Two strictly correlated electrons in a nanocrystal of 10 cubes

In continuous space, the density ρ is constant on unit cubes, listed with their lowest corners: A (1,1,0) 0.1, B (0,0,1) 0.2, C (0,1,1) 0.2, D (1,1,1) 0.1, E (0,2,1) 0.45, F (1,2,1) 0.3, G (0,3,1) 0.2, H (0,1,2) 0.1, J (1,1,2) 0.15, K (1,1,3) 0.2. Pairs at distance d repel with w = 1/d. V is the least mean repulsion of any plan, a joint distribution of the 2 positions with density ρ.

Bounds on V are rounded outwards (lower ones down, upper ones up). Gaps come from the printed numbers.

With ∫rρ = (1.85, 3.95, 3.55) and ∫r²ρ = 19.10, the mean d² of a pair is at most about 2(19.10 − 31.63/2) = 6.57, which would need a fixed centre of mass. As w is falling and convex in d², V ≥ 0.390.

A plan on cell centres becomes a continuous one, with the same distances, when all particles slide together across their cells. This one gives V ≤ 0.506:
probability | cells | d² | repulsion, rounded
0.05 | AE | 3 | 0.577
0.05 | AH | 5 | 0.447
0.05 | BE | 4 | 0.500
0.15 | BF | 5 | 0.447
0.1 | CF | 2 | 0.707
0.1 | CG | 4 | 0.500
0.1 | DG | 5 | 0.447
0.15 | EJ | 3 | 0.577
0.2 | EK | 6 | 0.408
0.05 | FH | 3 | 0.577

For a lower bound, take any plan and round each coordinate up or down at random, independently and without bias, to a mesh of spacing h. That adds a variance of h²/6 on average, so if w″ ≤ κ the repulsion rises by at most κh²/6 for each pair and axis, or κh²/2 in all. Lowering 1/d to (3c² − d²)/(2c³) for d < c makes κ = 2/c³. Whatever the plan, each cell's weight goes equally to its corners, giving node occupations m. So for any potential u on the nodes, the rounded plan costs at least the mesh bound, Σmu + min(repulsion − Σu), minimized over all their configurations. For h = 1 and c = 2.5, with an optimal u rounded:
y = 1, z = 0, x = 1, 2: m = 0.0125, 0.0125; u = 0.079, 0.046
y = 2, z = 0, x = 1, 2: m = 0.0125, 0.0125; u = 0.096, 0.066
y = 0, z = 1, x = 0, 1: m = 0.025, 0.025; u = 0.027, 0.041
y = 1, z = 1, x = 0, 1, 2: m = 0.05, 0.075, 0.025; u = 0.133, 0.165, 0.09
y = 2, z = 1, x = 0, 1, 2: m = 0.08125, 0.14375, 0.0625; u = 0.188, 0.234, 0.153
y = 3, z = 1, x = 0, 1, 2: m = 0.08125, 0.11875, 0.0375; u = 0.156, 0.191, 0.116
y = 4, z = 1, x = 0, 1: m = 0.025, 0.025; u = 0.052, 0.067
y = 0, z = 2, x = 0, 1: m = 0.025, 0.025; u = 0.041, 0.058
y = 1, z = 2, x = 0, 1, 2: m = 0.0625, 0.09375, 0.03125; u = 0.15, 0.182, 0.11
y = 2, z = 2, x = 0, 1, 2: m = 0.09375, 0.1625, 0.06875; u = 0.22, 0.266, 0.185
y = 3, z = 2, x = 0, 1, 2: m = 0.08125, 0.11875, 0.0375; u = 0.176, 0.208, 0.133
y = 4, z = 2, x = 0, 1: m = 0.025, 0.025; u = 0.067, 0.084
y = 1, z = 3, x = 0, 1, 2: m = 0.0125, 0.05625, 0.04375; u = 0.076, 0.096, 0.065
y = 2, z = 3, x = 0, 1, 2: m = 0.0125, 0.05625, 0.04375; u = 0.134, 0.17, 0.098
y = 1, z = 4, x = 1, 2: m = 0.025, 0.025; u = 0.015, 0
y = 2, z = 4, x = 1, 2: m = 0.025, 0.025; u = 0.032, 0.015
Rounded down, Σmu is 0.3106 and the minimum is 0.0663, with particles at (1, 3, 1) and (0, 1, 3).

Finer meshes, with upper bounds from sliding plans across cells of side h (the best of which stands for V in gap/V), give
h | nodes | c | mesh bound | κh²/2, rounded up | V ≥ | V ≤ | gap/V | time
1 | 40 | 2.5 | 0.376 | 0.064 | 0.312 | 0.506 | 44% | 0.01 s
1/2 | 177 | 2.3 | 0.414 | 0.021 | 0.393 | 0.450 | 13% | 0.05 s
1/3 | 472 | 2.2 | 0.4229 | 0.0105 | 0.4124 | 0.4407 | 6.5% | 0.3 s
1/4 | 985 | 2.2 | 0.4252 | 0.0059 | 0.4193 | 0.4373 | 4.1% | 1 s

Averages over the finest plan (uncertified):
one electron in | its partner's position | distance
A, around (1.5, 1.5, 0.5) | (0.6, 2.3, 2.1) | 2.2
B, around (0.5, 0.5, 1.5) | (1.0, 2.7, 1.7) | 2.4
C, around (0.5, 1.5, 1.5) | (1.3, 2.9, 1.9) | 2.3
D, around (1.5, 1.5, 1.5) | (0.2, 3.1, 1.7) | 2.2
E, around (0.5, 2.5, 1.5) | (1.5, 1.3, 2.2) | 2.3
F, around (1.5, 2.5, 1.5) | (0.3, 1.2, 1.9) | 2.2
G, around (0.5, 3.5, 1.5) | (1.0, 1.4, 1.7) | 2.3
H, around (0.5, 1.5, 2.5) | (1.4, 2.5, 1.0) | 2.2
J, around (1.5, 1.5, 2.5) | (0.4, 2.7, 1.2) | 2.3
K, around (1.5, 1.5, 3.5) | (0.7, 2.2, 1.3) | 2.5